Contact forces on a line: energy bounds for AAAABB with masses 1 : 2

Particles on a continuous line, at zero total momentum, have H = Σpᵢ²/2mᵢ − Σgᵢⱼ δ(xᵢ − xⱼ), with ħ = 1, masses m_A = 1 and m_B = 2, and couplings g_AA = 1, g_AB = 2 and g_BB = 0. Like particles are bosons. Bound the bottom E of the spectrum of AAAABB, and test its stability.

Bounds given as decimals are rounded outwards (lower ones down, upper ones up), and decimal values of ε down. Percentages come from the printed numbers.

Pairs. If the kinetic energy is shared out as Σaᵢⱼpᵢⱼ², with pᵢⱼ conjugate to xᵢ − xⱼ, each attractive pair contributes at least −g²/4a. With μ the reduced mass, the naive a = 1/(10μ) drops the pairs' overall motion, and Hall and Post's a = (mᵢ + mⱼ)/(2μΣm) does not. Their optimized version also mixes spectators' momenta into each pᵢⱼ (particles are numbered alphabetically). Percentages are gaps to the best upper bound, relative to its size.
The attractive pairs AA and AB get a = (1/5, 3/20) and E ≥ 6 × (−5/4) + 8 × (−20/3) = −365/6 (151%), or a = (1/4, 9/32) and E ≥ 6 × (−1) + 8 × (−32/9) = −310/9 (42%). With p₁₂ = (p₁ − p₂)/2 and p₁₅ = (p₁ − p₅)/2 − (1/7)(p₂ + p₃ + p₄) − (1/14)p₆, the shares can be a = (0.2197, 0.3391), rounded down, and E ≥ −30.42 (26%).

Orderings. Cut space into the orderings of the particles, and split each contact's g into shares y and y′ for the two orderings that meet there. In one ordering, give the particles numbers u that step up by y from left to right. Completing the squares |∂ᵢΨ + 2mᵢuᵢΨ|², with Σmu shifted to 0, absorbs those shares and leaves the energy ε = −2[Σmu² − (Σmu)²/Σm], so E ≥ min ε. One choice is y = g/2. Another is Barta's, 2mᵢuᵢ = −∂ᵢ ln ψ for ψ = exp(−Σκᵢⱼ|xᵢ − xⱼ|) with κ = μg, and then ε is ψ's local energy. Mirror images are counted together.
Here κ = 1/2 (AA), 4/3 (AB) and 0 (BB).
ordering | ε for y = g/2 | 2mu from ψ | its ε
AAAABB | −59/4 | −25/6, −19/6, −13/6, −7/6, 16/3, 16/3 | −557/18
AAABAB | −519/16 | −25/6, −19/6, −13/6, 8/3, 3/2, 16/3 | −469/18
AAABBA | −215/16 | −25/6, −19/6, −13/6, 8/3, 8/3, 25/6 | −509/18
AABAAB | −127/4 | −25/6, −19/6, 0, 1/2, 3/2, 16/3 | −397/18
AABABA | −559/16 | −25/6, −19/6, 0, 1/2, 8/3, 25/6 | −437/18
AABBAA | −13 | −25/6, −19/6, 0, 0, 19/6, 25/6 | −493/18
ABAAAB | −479/16 | −25/6, −8/3, −1/2, 1/2, 3/2, 16/3 | −341/18
ABAABA | −33 | −25/6, −8/3, −1/2, 1/2, 8/3, 25/6 | −127/6
BAAAAB | −27 | −16/3, −3/2, −1/2, 1/2, 3/2, 16/3 | −301/18
Halving is limited by AABABA, where u = (0, 1/2, 3/2, 5/2, 7/2, 9/2) and E ≥ −2[223/4 − (35/2)²/8] = −559/16 (44%). Barta's choice is limited by AAAABB, and gives E ≥ −557/18 (28%).

Best shares. Maximizing min ε, with y + y′ ≥ g at each contact, is a convex problem, whose solution is rounded here. The last column compares its multipliers with the orderings' probabilities in the best one-term trial state, each rounded so that they add up to 1.
ordering | y | ε | probability
AAAABB | 0.5, 0.5, 0.5, 1.585, 0 | −24.31 | 0.090 / 0.080
AAABAB | 0.5, 0.5, 1.388, 0.415, 0.604 | −24.31 | 0.116 / 0.109
AAABBA | 0.5, 0.5, 1.541, 0, 1.396 | −24.31 | 0.165 / 0.155
AABAAB | 0.5, 1.232, 0.612, 0.5, 0.727 | −24.30 | 0.123 / 0.127
AABABA | 0.5, 1.342, 0.459, 0.525, 1.273 | −24.31 | 0.183 / 0.180
AABBAA | 0.5, 1.475, 0, 1.475, 0.5 | −24.31 | 0.097 / 0.093
ABAAAB | 1.099, 0.768, 0.5, 0.5, 0.818 | −24.31 | 0.109 / 0.124
ABAABA | 1.182, 0.658, 0.5, 0.658, 1.182 | −24.32 | 0.083 / 0.088
BAAAAB | 0.901, 0.5, 0.5, 0.5, 0.901 | −24.31 | 0.034 / 0.044
So E ≥ −24.32, and with six decimals in y, E ≥ −24.31 (0.45%, 0.1 s).

Upper bounds. The state exp(−Σ c × gap between neighbours) is continuous if each rate c depends only on the two groups that the gap separates, and an ordering then has weight Π1/c, as does its mirror image.
Barta's ψ has c = 25/6 (A|AAABB), 16/3 (B|AAAAB), 22/3 (AA|AABB), 41/6 (AB|AAAB), 32/3 (BB|AAAA), 19/2 (AAA|ABB) and 22/3 (AAB|AAB), and the weighted mean of its ε gives E ≤ −23.89. Rates (4.1, 5.8, 7.1, 7.3, 10, 9.1, 7.8) give −24.13, and a sum of six such terms gives −24.20 (5.2 s).

Result. The same method bounds the fragments, whose energies are the break-up thresholds. For the whole cluster, −24.31 ≤ E ≤ −24.20. The thresholds obey E(AAABB) ≥ −15.07, E(AAAAB) ≥ −12.07, E(AAAB) + E(AB) ≥ −8.45 and E(AABB) + E(AA) ≥ −8.30, and the rest are no lower than the last, so AAAABB is stable by at least 9.1.